A massless particle in a shifted logarithmic potential: local-energy bounds for a nonlocal operator

In the continuum in three dimensions (ħ = c = 1), H = |p| + V(r), where |p| = √(−∇²) and V = 0.5 ln(1 + r). Bound the lowest level E for ℓ = 0, ℓ = 1 and ℓ = 3. Gaps are relative to the kinetic energy.

Bounds are rounded outwards (lower ones down, upper ones up). Gaps come from the printed numbers.

Dividing out r^ℓ turns each sector into the radial problem in D = 3 + 2ℓ dimensions. The kernel of |p| is negative off the diagonal, so Barta's inequality survives: E ≥ inf L, with L = V + (|p|ψ)/ψ, for any positive ψ. Take ψ = z^h Q(z), with z = a²/(a² + r²), h = (D + 1)/2 and a polynomial Q. Since z^h is the Poisson kernel, |p| acts on it by a derivative in a, and further derivatives give |p|z^(h+j) = z^h Tⱼ(z)/a, with T₀ = 2hz − 1 and Tⱼ₊₁ = Tⱼ + [Tⱼ/2 − (1 − z)(hTⱼ + zTⱼ′)]/(h + j). For each number of terms, a is chosen anew and linear programs choose Q, which is rounded to integers, and interval arithmetic proves each infimum. The tables show L at a few radii, the Ritz upper bound from the same functions, and the gap between the two bounds.

For ℓ = 0, D = 3, and the recursion starts with T₀ = −1 + 4z, T₁ = −1/4 − 2z + 6z², T₂ = −1/8 − z/2 − 3z² + 8z³ and T₃ = −5/64 − z/4 − 3z²/4 − 4z³ + 10z⁴.
- a = 3 and Q = 1 give L = V + (−1 + 4z)/3 ≥ 0.9, tightest at r ≈ 6.0. This ψ has ⟨|p|⟩ = 1/2 and ⟨V⟩ ≈ 0.59268.
- a = 3 and Q = 5 − z give L = V + (−19 + 88z − 24z²)/(12Q) ≥ 0.93, tightest at r ≈ 0 and 6.0.
- a = 3 and Q = 13 − 19z + 11z² give L = V + (−77 + 676z − 1176z² + 704z³)/(24Q) ≥ 1.044, tightest at r ≈ 2.1 and 6.1.
- a = 2.5 and Q = 145 − 492z + 917z² − 953z³ + 506z⁴ − 101z⁵ give L ≥ 1.0604, tightest at r ≈ 2.8 and 5.8.
- With four terms the search removed under 15% of the error, so no bound is listed.
terms | L(0.6) | L(2) | L(4) | L(8) | L(20) | lower | upper | gap | lower bound's time
1 | 1.184 | 1.139 | 0.951 | 0.930 | 1.218 | 0.9 | 1.0927 | 53% | 7 ms
2 | 1.131 | 1.138 | 0.977 | 0.953 | 1.236 | 0.93 | 1.0716 | 39% | 0.2 s
3 | 1.184 | 1.046 | 1.062 | 1.059 | 1.315 | 1.044 | 1.0675 | 6.4% | 0.2 s
6 | 1.1229 | 1.0653 | 1.0646 | 1.0757 | 1.3268 | 1.0604 | 1.06738 | 1.9% | 0.4 s
With up to eight terms Ritz reaches 1.06713, which leaves a gap of 1.8% of the kinetic energy, itself about 0.365.

For ℓ = 1, D = 5, and the recursion starts with T₀ = −1 + 6z, T₁ = −1/6 − 2z + 8z², T₂ = −1/16 − 3z/8 − 3z² + 10z³ and T₃ = −1/32 − 3z/20 − 3z²/5 − 4z³ + 12z⁴.
- a = 4 and Q = 1 give L = V + (−1 + 6z)/4 ≥ 1.14, tightest at r ≈ 8.5. This ψ has ⟨|p|⟩ = 5/8 and ⟨V⟩ ≈ 0.73564.
- a = 4 and Q = 4 − 8z + 5z² give L = V + (−143 + 1830z − 3792z² + 2400z³)/(192Q) ≥ 1.272, tightest at r ≈ 2.8 and 9.4.
- a = 5 and Q = 9 − 2z − 18z² + 18z³ give L = V + (−1945 + 14892z + 6528z² − 60480z³ + 51840z⁴)/(1200Q) ≥ 1.289, tightest at r ≈ 0, 3.7 and 9.2.
- a = 4 and Q = 117 − 438z + 816z² − 814z³ + 398z⁴ − 66z⁵ give L ≥ 1.3079, tightest at r ≈ 2.3, 4.3 and 8.2.
- With two terms the search removed under 15% of the error, so no bound is listed.
terms | L(1) | L(3) | L(6) | L(12) | L(30) | lower | upper | gap | lower bound's time
1 | 1.508 | 1.403 | 1.184 | 1.182 | 1.493 | 1.14 | 1.3607 | 54% | 9 ms
3 | 1.627 | 1.278 | 1.312 | 1.290 | 1.566 | 1.272 | 1.3133 | 10% | 0.3 s
4 | 1.506 | 1.306 | 1.306 | 1.305 | 1.573 | 1.289 | 1.3121 | 5.6% | 0.3 s
6 | 1.4103 | 1.3110 | 1.3103 | 1.3291 | 1.5942 | 1.3079 | 1.31197 | 0.99% | 0.5 s
With up to eight terms Ritz reaches 1.31181, which leaves a gap of 0.95% of the kinetic energy, itself about 0.411.

For ℓ = 3, D = 9, and the recursion starts with T₀ = −1 + 10z, T₁ = −1/10 − 2z + 12z², T₂ = −1/40 − z/4 − 3z² + 14z³ and T₃ = −1/112 − z/14 − 3z²/7 − 4z³ + 16z⁴.
- a = 6 and Q = 1 give L = V + (−1 + 10z)/6 ≥ 1.44, tightest at r ≈ 13. This ψ has ⟨|p|⟩ = 3/4 and ⟨V⟩ ≈ 0.92947.
- a = 6 and Q = 7 − 20z + 17z² give L = V + (−217 + 4230z − 11640z² + 9520z³)/(240Q) ≥ 1.541, tightest at r ≈ 15.
- a = 8 and Q = 2 + 6z − 23z² + 18z³ give L = V + (−306 + 1745z + 18660z² − 55160z³ + 40320z⁴)/(1120Q) ≥ 1.565, tightest at r ≈ 0 and 5.8.
- a = 8 and Q = 71 − 24z − 640z² + 1729z³ − 1817z⁴ + 708z⁵ give L ≥ 1.5986, tightest at r ≈ 4.9 and 8.2.
- With two terms the search removed under 15% of the error, so no bound is listed.
terms | L(2) | L(5) | L(10) | L(25) | L(50) | lower | upper | gap | lower bound's time
1 | 1.883 | 1.713 | 1.473 | 1.553 | 1.823 | 1.44 | 1.6795 | 53% | 9 ms
3 | 2.206 | 1.575 | 1.578 | 1.615 | 1.867 | 1.541 | 1.6087 | 15% | 0.3 s
4 | 1.926 | 1.591 | 1.608 | 1.620 | 1.861 | 1.565 | 1.6011 | 8.1% | 0.3 s
6 | 1.8318 | 1.5987 | 1.5998 | 1.6587 | 1.8927 | 1.5986 | 1.60095 | 0.52% | 0.6 s
With up to eight terms Ritz reaches 1.60091, which leaves a gap of 0.52% of the kinetic energy, itself about 0.448.

The step from ℓ = 0 to ℓ = 1 is between 0.240 and 0.252.